Anharmonic zero-point energy of ClNO

In dimensionless normal coordinates q ∈ ℝ³, without rotational and Coriolis terms, model ClNO by H = Σωᵢ(pᵢ² + qᵢ²)/2 + V₃ + V₄ + 0.15Σqᵢ⁶, with pᵢ = −i∂ᵢ. In cm⁻¹, ω₁ = 1914 (N–O stretch), ω₂ = 613 (bend) and ω₃ = 337 (N–Cl stretch), and

V₃ = −122q₁³ + 37q₁²q₂ + 30q₁²q₃ + 88q₁q₂² − 73q₁q₂q₃ − 12q₁q₃² − 16q₂³ − 27q₂²q₃ − 14q₃³,
V₄ = 9.5q₁⁴ − 25q₁²q₂² + 14q₁²q₂q₃ − 0.53q₁²q₃² + 5.4q₁q₂³ + 2q₂⁴ + 1.8q₂²q₃² + 0.7q₃⁴.

These are the leading terms, rounded, of a fit to B3LYP/def2-TZVPP gradients, and the sextic wall is added by hand. Bound the lowest eigenvalue E. All claims are about this model, not about experiment.

Bounds, including any figure marked "at least", are rounded outwards (lower ones down, upper ones up), and the threshold for t is rounded up. Widths and percentages come from the printed numbers.

The wall is needed. Without it, the potential along q = t(1, −1, 0) is 1263.5t² − 55t³ − 18.9t⁴, negative beyond t = 6.85, so a wave packet moved out there has arbitrarily low energy.

The harmonic ground state has energy 1432, plus ¾(9.5 + 2 + 0.7) + ¼(−25 − 0.53 + 1.8) = 3.2175 from V₄ and 0.84375 from the wall. So E ≤ 1436.06125. At second order, V₃'s mean slopes lower this by 145²/3828 + 5.5²/1226 + 19.5²/674 = 6.081, and its three-quantum states by 3.305 (1.944 from q₁³). The result, 1426.675, is no bound.

For polynomials Wᵢ(q), ‖(∂ᵢ + Wᵢ)ψ‖² ≥ 0 says that pᵢ² ≥ ∂ᵢWᵢ − Wᵢ². So E ≥ L if the potential plus Σωᵢ(∂ᵢWᵢ − Wᵢ²)/2 − L is a sum of squares. A semidefinite program finds W and a Gram matrix of size 20, which are then made exact and checked. The slack is the distance from L to the best upper bound, 1426.819, relative to the 9.24 by which the harmonic state lies above that.

terms in Wᵢ | coefficients | L | slack | time
linear | 12 | 1004.9 | 4570% | 100 ms
linear, and qᵢ², qᵢ³ | 18 | 1303.2 | 1340% | 100 ms
any quadratic (without qᵢ³) | 30 | 1209.8 | 2350% | 100 ms
cubic in qᵢ and one other mode | 48 | 1401.7 | 272% | 100 ms
any cubic | 60 | 1426.17 | 7.0% | 200 ms

Ritz's method gives E ≤ 1430.05 with up to 2 quanta (10 states), 1426.834 with up to 4 quanta (35 states), 1426.820 with up to 6 quanta (84 states) and 1426.819 with up to 14 quanta (680 states).

The last certificate's largest terms are

W₁ ≈ 0.998q₁ − 0.063q₁² − 0.055 + 0.026q₂² − 0.024q₂q₃
W₂ ≈ 0.998q₂ + 0.062q₁q₂ − 0.031q₂q₃ − 0.029q₁q₃ − 0.026q₂²
W₃ ≈ 0.997q₃ − 0.041q₃² − 0.03 − 0.025q₁q₂ − 0.023q₂²

To first order, −122q₁³ calls for 3·(−122)/5742 = −0.064 as the coefficient of q₁² in W₁; the optimum has −0.063. The dual program is a relaxation: it minimizes the energy over moments of q that obey just these inequalities. The next table gives the fall in L when one Wᵢ alone is kept linear, and uncertified moments for linear W / cubic W / the best Ritz state.

mode | loss | ⟨q⟩ | ⟨q²⟩ | ⟨q⁴⟩
1 (1914) | 170 | −0.036 / 0.076 / 0.075 | 0.664 / 0.513 / 0.513 | 17.81 / 0.75 / 0.80
2 (613) | 20 | 0.030 / 0.008 / 0.008 | 1.140 / 0.505 / 0.504 | 45.81 / 0.78 / 0.76
3 (337) | 12 | 0.036 / 0.056 / 0.055 | 0.886 / 0.506 / 0.504 | 14.25 / 0.77 / 0.77

Of the first row's slack, the second row (one-mode terms) removes 71%, and the fourth (those and pairs of modes) 94%. For this model of ClNO, 1426.17 ≤ E ≤ 1426.819, a width of 0.045% of E. The harmonic value 1432 is too high by at least 5.1, and the second-order one is not excluded. With the wall raised from 0.15, the same methods give [1427.3, 1428.6] (width 1.3) at 0.45 and [1431.0, 1434.5] (width 3.5) at 1.5.

Gaps and ratios use the printed bounds unless stated. Intermediate decimals and uncertified values are each rounded from full precision. The final lower bound is the row 'any cubic', and needs its whole certificate, not just the terms printed.